Delsarte–Yudin bounds for 12 pure states on ℂP³ with the image-screened repulsion 1/r − 1/√(r² + 1)

N = 12 pure states of a system with 4 levels act as classical particles. Unit vectors x and y have the distance r = √(1 − |⟨x,y⟩|²). The energy E sums 1/r − 1/√(r² + 1) over all 66 pairs, and E₀ is its minimum.

Bounds are rounded outwards (lower ones down, upper ones up). Gaps come from the printed bounds.

Write 1/r − 1/√(r² + 1) as f(t), with t = |⟨x,y⟩|². The zonal polynomials of ℂP³ are P₁ = (4t − 1)/3, P₂ = (15t² − 10t + 1)/6, P₃ = (56t³ − 63t² + 18t − 1)/10, P₄ = (210t⁴ − 336t³ + 168t² − 28t + 1)/15, … By the addition theorem, each structure factor S_k = 1 + (1/6) Σ_pairs P_k(t) is a sum of squares. For h = Σ c_k P_k,
E = 72 c₀ − 6 h(1) + Σ_pairs (f − h) + 6 Σ_(k≥1) c_k S_k,
so E₀ ≥ 72 c₀ − 6 h(1) if h ≤ f and c₁, c₂, … ≥ 0.

Where should h touch f? The uniform moments are ⟨t^j⟩ = 1/4, 1/10, … If S₁ to S_m vanished, a particle's 11 partners would have Σ t^j = 12⟨t^j⟩ − 1 = 2, 1/5, … up to j = m. Rule m, the Gauss or Radau quadrature for these sums, puts w partners at each root t of a polynomial. As f's derivatives are nonnegative, its Hermite interpolant there is an h ≤ f. Each has c_k ≥ 0, and proves E₀ ≥ 6 Σ w f. The last column is the rule's own 1 + Σ w P_(m+1)(t), which no real configuration can make negative. All entries are calculated from the unrounded t and w.
m | polynomial | t (w) | f(t) | lower bound | S_(m+1)
1 | 11t − 2 | 2/11 (11) | 0.3639 | 24.01883 | 0.41
At m = 2 the rule needs w = −9.0 at t = 0. Rule 1 has S₃ = 1.6, S₄ = 0.76, S₅ = 0.97, S₆ = 1.1, S₇ = 0.89, and nothing negative up to k = 12, so by duality those degrees add nothing.

The tangent at t = 0.18 is, to 7 decimals,
h = 0.3630659 + 0.469723(t − 0.18)
= 0.2785158 + 0.469723t
= 0.3959466 + 0.3522923 P₁.
Here f − h = (t − 0.18)² f⁽²⁾(ξ)/2 ≥ 0, h(1) = 0.748239 and E₀ ≥ 24.0187.

The best of 1000 numerical descents has, numerically, 2 kinds of site (6 + 6). Its pairs lie at t = 0.157 (×3), 0.165 (×6), 0.170 (×6), 0.176 (×6), 0.178 (×12), 0.180 (×6), 0.190 (×6), 0.191 (×6), 0.193 (×3), 0.196 (×6), 0.203 (×6), where f = 0.3524, 0.3559, 0.3582, 0.3614, 0.3619, 0.3629, 0.3677, 0.3683, 0.3692, 0.3710, 0.3743 (at the unrounded t). Its verified energy gives 24.01883 ≤ E₀ ≤ 24.02572. Random positions average 29.053, so the correlation energy (the amount that the upper bound saves) is 5.027. Relative to the correlation energy, the gap is 0.14% at degree 1.

Of the remaining gap of 0.00689, Σ (f − h) supplies 80.0% (all shares are uncertified, and from unrounded values). Here the trial's pairs are assigned to the relaxed optimum's nearest shell in t:
r | partners, relaxed | partners, trial | share of gap
0.905 | 11.0 | 11 | 80.0%
The S_k supply 20.0%. Forbidding P_k at degree 1 adds the last column to the relative gap. A 0 means zero within the solvers' tolerance.
k | c_k | relaxed S_k | trial S_k | share of gap | loss
1 | 0.354 | 0 | 0.00065 | 20.0% | 93%

No slack term can exceed the gap, so a ground state has every r in [0.84, 0.97] (by interval bounds on the last f − h; the trial's least is 0.893) and S₁ ≤ 0.00689/(6c₁) ≤ 0.0033.